How low can the lattice energy of rigid-ion Ge₂P₂S be, over all crystal structures?

Ions are modelled as classical hard spheres with central point charges: Ge⁴⁺ of radius 0.5 Å, P³⁻ of radius 2.1 Å and S²⁻ of radius 1.85 Å. Two ions that don't overlap have the energy Z_i Z_j/r, with r in Å, so the unit is e²/(4πε₀ Å), about 14.4 eV. The radii only define a model, which needn't reproduce a real compound. Bound E₀, the infimum of the Ewald energy per formula unit over all periodic arrangements with the composition Ge₂P₂S, at any density and with any cell.

Bounds are rounded outwards (lower ones down, upper ones up). Gaps come from the printed bounds.

Onsager spreads each charge over its ion's surface. By Newton's theorem no pair energy changes, and the total with the self-energies Z²/(2R) is a nonnegative field energy. So E₀ ≥ −(32/0.5 + 18/2.1 + 4/1.85)/2 ≈ −(64 + 8.5714 + 2.1622)/2 ≥ −37.4. Shells of like sign may overlap, since that only lowers their repulsion. So the cations' shells can grow by δ if the anions' shrink by δ. The best δ solves 32/(0.5 + δ)² = 18/(2.1 − δ)² + 4/(1.85 − δ)², and δ = 0.89 gives E₀ ≥ −(32/1.39 + 18/1.21 + 4/0.96)/2 ≈ −(23.0216 + 14.876 + 4.1667)/2 ≥ −21.04.

The contact distances are Ge–Ge 1, Ge–P 2.6, Ge–S 2.35, P–P 4.2, P–S 3.95, S–S 3.7, and the radius ratios are 0.24 and 0.27. Each structure type (or its antitype) below has its free parameters tuned within a range and is shrunk until ions touch. Only the nearest shells are listed.
type | P around Ge | S around Ge | touching, to 0.5% | volume (Å³) | E, at most
La₂O₂S (c/a = 2) | 3 at 2.75, 1 at 3.62 | 3 at 3.83, 3 at 6.07 | P–P | 181 | −14.99
The first is P-3m1 with a = 4.708 and c/a = 2, Ge at (1/3, 2/3, 0.286), P at (1/3, 2/3, 0.67), S at (0, 0, 0).
The La₂O₂S type lies 6.05 above the better smearing bound. No shells overlap in it, so all of that is field energy.

More generally, replace each pair energy by a smooth h_ij(r) that is no larger beyond contact. If the matrix of Fourier transforms ĥ_ij(k) is positive semidefinite, the sum of h over all pairs and self-pairs is a sum of squares over k, so E₀ ≥ −[2h_GeGe(0) + 2h_PP(0) + h_SS(0)]/2. A semidefinite program takes h_ij as a Gaussian-smoothed pair energy plus a polynomial in r² times a Gaussian, and interval arithmetic verifies it. Its dual is the relaxed optimum, a set of neighbour shells (uncertified, and counted only above 0.02 neighbours) that no crystal need have. Gaps are relative to the best lattice energy found.
method | P touching Ge | S touching Ge | h_GeGe(0), h_PP(0), h_SS(0) | lower bound | gap | seconds (per Gaussian width)
ionic radii | – | – | 32.000, 4.286, 2.162 | −37.4 | 149% | –
shifted radii | – | – | 11.511, 7.438, 4.167 | −21.04 | 40% | –
degree 3 | 3.85 | 1.39 | 8.2683, 7.3878, 4.0883 | −17.71 | 18% | 1.9
degree 7 | 3.39 | 1.26 | 8.171, 7.042, 3.898 | −17.17 | 15% | 3.1
degree 15 | 3.34 | 1.25 | 8.170, 7.011, 3.880 | −17.13 | 14% | 4.8
degree 23 | 3.34 | 1.25 | 8.170, 7.010, 3.879 | −17.12 | 14% | 9.6
So −17.12 ≤ E₀ ≤ −14.99.

nearest shells | relaxed optimum | La₂O₂S type
Ge around Ge | 9.96 at 4.51, 4.16 at 5.48 | 6 at 4.71, 3 at 4.86
P around Ge | 3.34 at 2.60, 12.4 at 5.23 | 3 at 2.75, 1 at 3.62
S around Ge | 1.25 at 2.35, 5.13 at 4.97 | 3 at 3.83, 3 at 6.07
P around P | 8.52 at 4.20, 11.9 at 6.39 | 3 at 4.20, 6 at 4.71
S around P | 5.13 at 3.95, 1.01 at 6.12 | 3 at 4.13, 3 at 6.26
S around S | 0.15 at 3.70, 9.08 at 5.85 | 6 at 4.71, 6 at 8.16
Without the hard cores between like charges, the bound falls to −18.80, and the optimum has P–P pairs at 3.21, P–S pairs at 2.85 and S–S pairs at 2.49.